A ladder of bounds on the lowest ¹Σ⁺, ³Σ⁺ and ³Π levels of LiHe₂H⁶⁺ (line, R = 0.8 bohr)

Two electrons move in the continuum around fixed nuclei: He(1), Li, H and He(2) lie on a line in that order, with spacing R, where R = 0.8. In atomic units Ĥ = h₁ + h₂ + 1/r₁₂, with h = −∇²/2 − 2/r_He(1) − 3/r_Li − 1/r_H − 2/r_He(2). Energies omit the nuclear repulsion, 2/0.8 + 3/0.8 + 6/0.8 + 2/1.6 + 6/1.6 + 4/2.4 ≈ 20.417. The point group is C∞v, of whose rotations about the z axis only multiples of 45° are used to sort the states. In each of the sectors ¹Σ⁺ (totally symmetric), ³Σ⁺ and ³Π (transforming like x), the levels are E₀ ≤ E₁ ≤ …, with each multiplet counted once. Enclose E₀.

Bounds are rounded outwards (lower ones and ρ down, upper ones up). Percentage gaps come from the printed numbers.

The simplest bound unites the centres. With the hydrogen-like g_A = −∇²/2 − 8/r_A, h = (1/4)g_He(1) + (3/8)g_Li + (1/8)g_H + (1/4)g_He(2), so dropping the repulsion and filling each g's shells gives at least −64 for singlets (1s²) and −40 for triplets (1s 2s). The states of h below −2.33 are counted by the eigenvalues above 1 of its Birman–Schwinger kernel. Expanding that in 1540 Sturmians, with a bound on the rest, shows that eigenvalue number 16 is at most 0.958, so there are only 15: 7×σ + 3×π + δ. Gaussian orbitals |i⟩ approximate those, and 3×π + 6×σ + δ more, marked °, allow for correlation. Bounds on their residuals prove h ≥ Σ eᵢ|i⟩⟨i| − 2.33(1 − P), where P projects on all 29. These are the main ones used below, with their radius about the centre of charge, their mean inverse distance from each kind of centre (which shows where they sit) and their e:

orbital | √⟨r²⟩ | ⟨1/r_He(1)⟩ | ⟨1/r_Li⟩ | ⟨1/r_H⟩ | ⟨1/r_He(2)⟩ | e
1σ | 0.655 | 1.38 | 3.01 | 1.23 | 0.62 | −9.539
2σ | 1.11 | 1.12 | 1.03 | 1.55 | 1.37 | −6.512
3σ | 1.32 | 1.55 | 1.25 | 0.93 | 1.19 | −5.477
1π | 1.19 | 0.85 | 1.11 | 0.90 | 0.61 | −4.573
4σ | 1.5 | 0.69 | 1.08 | 0.90 | 0.99 | −3.847
2π | 1.7 | 0.68 | 0.71 | 0.77 | 0.73 | −3.276
5σ | 1.8 | 0.72 | 0.75 | 1.06 | 0.74 | −3.248
3π | 2.3 | 0.53 | 0.63 | 0.55 | 0.44 | −2.493
4π° | 1.4 | 1.06 | 0.88 | 0.83 | 0.85 | −1.952

¹Σ⁺ has 13·14/2 (σ⊗σ) + 6·7/2 (π⊗π) + 2·3/2 (δ⊗δ) = 115 configurations. ³Σ⁺ has 13·12/2 (σ⊗σ) + 6·5/2 (π⊗π) + 2·1/2 (δ⊗δ) = 94 configurations. ³Π has 13·6 (σ⊗π) + 6·2 (π⊗δ) = 90 configurations. Without repulsion a configuration has its bare energy, the sum of its e. A state with an electron outside P is only known to lie above −9.539 − 2.33 = −11.869, a ceiling on every bound from these orbitals. Bazley's projection restores part of the repulsion: by Cauchy–Schwarz, 1/r₁₂ is at least the operator that is (Q r₁₂ Q)⁻¹ on a set Q of configurations and 0 elsewhere, so that replacement lowers every level.

Alone in Q, a configuration is lifted by 1/⟨r₁₂⟩, which is less than its true ⟨1/r₁₂⟩, while the others stay at their bare energies. The lowest few are:

sector | configuration | bare | ⟨r₁₂⟩ | bare + 1/⟨r₁₂⟩ | ⟨1/r₁₂⟩
¹Σ⁺ | (1σ)² | −9.539 − 9.539 = −19.078 | 0.7117 | −17.67 | 1.90
¹Σ⁺ | 1σ 2σ | −9.539 − 6.512 = −16.051 | 1.168 | −15.19 | 1.14
¹Σ⁺ | 1σ 3σ | −9.539 − 5.477 = −15.016 | 1.260 | −14.22 | 1.21
¹Σ⁺ | 1σ 4σ | −9.539 − 3.847 = −13.386 | 1.528 | −12.73 | 0.968
³Σ⁺ | 1σ 2σ | −9.539 − 6.512 = −16.051 | 1.359 | −15.32 | 0.861
³Σ⁺ | 1σ 3σ | −9.539 − 5.477 = −15.016 | 1.356 | −14.28 | 0.873
³Σ⁺ | 1σ 4σ | −9.539 − 3.847 = −13.386 | 1.564 | −12.75 | 0.762
³Σ⁺ | 1σ 5σ | −9.539 − 3.248 = −12.787 | 1.794 | −12.23 | 0.694
³Π | 1σ 1π | −9.539 − 4.573 = −14.112 | 1.266 | −13.32 | 0.930
³Π | 1σ 2π | −9.539 − 3.276 = −12.815 | 1.711 | −12.23 | 0.685
³Π | 1σ 3π | −9.539 − 2.493 = −12.032 | 2.231 | −11.58 | 0.565
³Π | 1σ 4π° | −9.539 − 1.952 = −11.491 | 1.410 | −10.78 | 0.845

With Q made of all configurations of the lowest orbitals (12 s in all), each sector's first two levels are bounded as follows:

orbitals | size of Q in ¹Σ⁺ | E₀ ≥ | E₁ ≥ | size of Q in ³Σ⁺ | E₀ ≥ | E₁ ≥ | size of Q in ³Π | E₀ ≥ | E₁ ≥
1 | 1 | −17.673 | −16.051 | 0 | −16.051 | −15.016 | 0 | −14.112 | −12.815
2 | 3 | −17.659 | −15.182 | 1 | −15.316 | −15.016 | 0 | −14.112 | −12.815
3 | 6 | −17.613 | −15.168 | 3 | −15.287 | −14.248 | 0 | −14.112 | −12.815
5 | 7 | −17.603 | −15.168 | 3 | −15.287 | −14.248 | 3 | −13.318 | −12.815
8 | 13 | −17.562 | −15.144 | 7 | −15.274 | −14.234 | 8 | −13.304 | −12.220
15 | 35 | −17.549 | −15.120 | 24 | −15.260 | −14.210 | 24 | −13.278 | −12.217
23 | 63 | −17.510 | −15.094 | 47 | −15.252 | −14.199 | 55 | −13.267 | −12.176
29 | 115 | −17.428 | −15.072 | 94 | −15.238 | −14.162 | 90 | −13.235 | −12.172

For a normalized ψ of K symmetrized correlated Gaussians, λ = ⟨Ĥ⟩ is an upper bound and r = (Ĥ − λ)ψ is the residual. If λ < ρ ≤ E₁, then (Ĥ − E₀)(Ĥ − ρ) ≥ 0, which gives Temple's E₀ ≥ λ − ‖r‖²/(ρ − λ). Even with half its kinetic energy, h is certified to stay above −15.2. So with T the electrons' kinetic energy and any s > 0, Ĥ + c ≥ (T + s)/2 for c = 30.4 + s/2. Dividing the product by Ĥ + c discounts the residual's short wavelengths, and gives the weighted bound E₀ ≥ λ − μ(ρ + c)/(ρ − λ) for a certified μ ≥ 2⟨r|(T + s)⁻¹|r⟩. Both norms are rounded up far enough to cover the rounding of λ.

¹Σ⁺ has ρ = −15.072, s = 5 and c = 32.9:

K | λ | ‖r‖² | μ | Temple's bound | weighted bound | seconds
4 | −17.134 | 27.8 | 0.285 | −30.7 | −19.599 | 0.06
8 | −17.247 | 24.2 | 0.140 | −28.4 | −18.395 | 0.1
16 | −17.295 | 13.8 | 0.0398 | −23.51 | −17.615 | 0.3
32 | −17.3091 | 7.53 | 0.00874 | −20.68 | −17.3788 | 0.8
64 | −17.31219 | 3.08 | 0.00125 | −18.69 | −17.32214 | 2.1
128 | −17.31262 | 1.54 | 0.000137 | −18.000 | −17.31372 | 6.4
256 | −17.3126746 | 0.479 | 1.07×10⁻⁵ | −17.527 | −17.3127598 | 27

In the last row ρ − λ = 2.2406746, so the weighted bound subtracts 1.07×10⁻⁵·17.828/2.2406746 ≤ 0.0000852.

³Σ⁺ has ρ = −14.162, s = 5 and c = 32.9:

K | λ | ‖r‖² | μ | Temple's bound | weighted bound | seconds
4 | −14.864 | 28.7 | 0.533 | −55.8 | −29.091 | 0.07
8 | −15.090 | 22.2 | 0.246 | −39.1 | −20.058 | 0.1
16 | −15.188 | 14.7 | 0.0806 | −29.6 | −16.661 | 0.3
32 | −15.219 | 7.41 | 0.0190 | −22.23 | −15.556 | 0.7
64 | −15.2263 | 3.88 | 0.00313 | −18.88 | −15.2815 | 2.3
128 | −15.22741 | 1.56 | 0.000315 | −16.70 | −15.23296 | 8.8
256 | −15.227516 | 0.562 | 3.66×10⁻⁵ | −15.755 | −15.228160 | 27

In the last row ρ − λ = 1.065516, so the weighted bound subtracts 3.66×10⁻⁵·18.738/1.065516 ≤ 0.000644.

³Π has ρ = −12.172, s = 10 and c = 35.4 (its Gaussians also reach ³Φ, which Bazley's bound puts above −11.869):

K | λ | ‖r‖² | μ | Temple's bound | weighted bound | seconds
4 | −13.060 | 17.1 | 0.169 | −32.4 | −17.481 | 0.1
8 | −13.172 | 12.2 | 0.0725 | −25.4 | −14.857 | 0.3
16 | −13.206 | 8.25 | 0.0231 | −21.19 | −13.725 | 0.7
32 | −13.217 | 4.14 | 0.00570 | −17.18 | −13.344 | 1.7
64 | −13.2202 | 2.21 | 0.00107 | −15.33 | −13.2440 | 5.0
128 | −13.22060 | 0.864 | 0.000235 | −14.045 | −13.22581 | 16
256 | −13.22069 | 0.670 | 4.74×10⁻⁵ | −13.860 | −13.22174 | 56

In the last row ρ − λ = 1.04869, so the weighted bound subtracts 4.74×10⁻⁵·23.228/1.04869 ≤ 0.00105.

Here are the lower bounds together. In brackets is each one's gap to the best upper bound, relative to the ionization energy (the ion's ground energy, from a separate trial function, less this level's upper bound: −9.537 + 17.312 = 7.775 for ¹Σ⁺, −9.537 + 15.227 = 5.690 for ³Σ⁺, −9.537 + 13.220 = 3.683 for ³Π).

method | ¹Σ⁺ | ³Σ⁺ | ³Π
united centres | −64 (600%) | −40 (435%) | −40 (727%)
bare | −19.078 (23%) | −16.051 (14%) | −14.112 (24%)
Bazley, one configuration | −17.673 (4.6%) | −15.316 (1.6%) | −13.323 (2.8%)
Bazley, 29 orbitals | −17.428 (1.5%) | −15.238 (0.18%) | −13.235 (0.39%)
Temple | −17.527 (2.8%) | −15.755 (9.3%) | −13.860 (17%)
weighted | −17.3127598 (0.0011%) | −15.228160 (0.011%) | −13.22174 (0.029%)
E₀ ∈ | [−17.3127598, −17.3126746] | [−15.228160, −15.227516] | [−13.22174, −13.22069]

³Σ⁺ − ¹Σ⁺ is in [2.0845146, 2.0852438], and the first row whose bound on ³Σ⁺ proves that order is "bare". ³Π − ¹Σ⁺ is in [4.0909346, 4.0920698], and the first row whose bound on ³Π proves that order is "bare". Adding at least 20.416 for the centres puts ¹Σ⁺ above 3.103, at least 10.325 above separated ground-state Li⁺ + He²⁺ + He²⁺ + H⁺ (at most −(3 − 5/16)² ≤ −7.222, by a screened 1s² trial function). Adding at least 20.416 for the centres puts ³Σ⁺ above 5.187, at least 11.687 above separated ground-state Li²⁺ + He⁺ + He²⁺ + H⁺ (−9/2 − 2 = −6.5). The lowest triplet is ³Σ⁺, as the same methods give ³Π ≥ −13.22174 and at least −11.869 in every other sector. The last trial functions have these means, which are not bounds (Σ runs over the electrons, and equivalent centres are averaged):

state | kinetic energy | r₁₂ | 1/r₁₂ | Σ1/r_He(1) | Σ1/r_Li | Σ1/r_H | Σ1/r_He(2)
¹Σ⁺ | 8.045 | 0.817 | 1.628 | 2.770 | 5.476 | 2.464 | 1.277
³Σ⁺ | 7.431 | 1.48 | 0.781 | 2.332 | 3.868 | 2.738 | 2.217
³Π | 6.685 | 1.38 | 0.848 | 2.168 | 3.948 | 2.093 | 1.241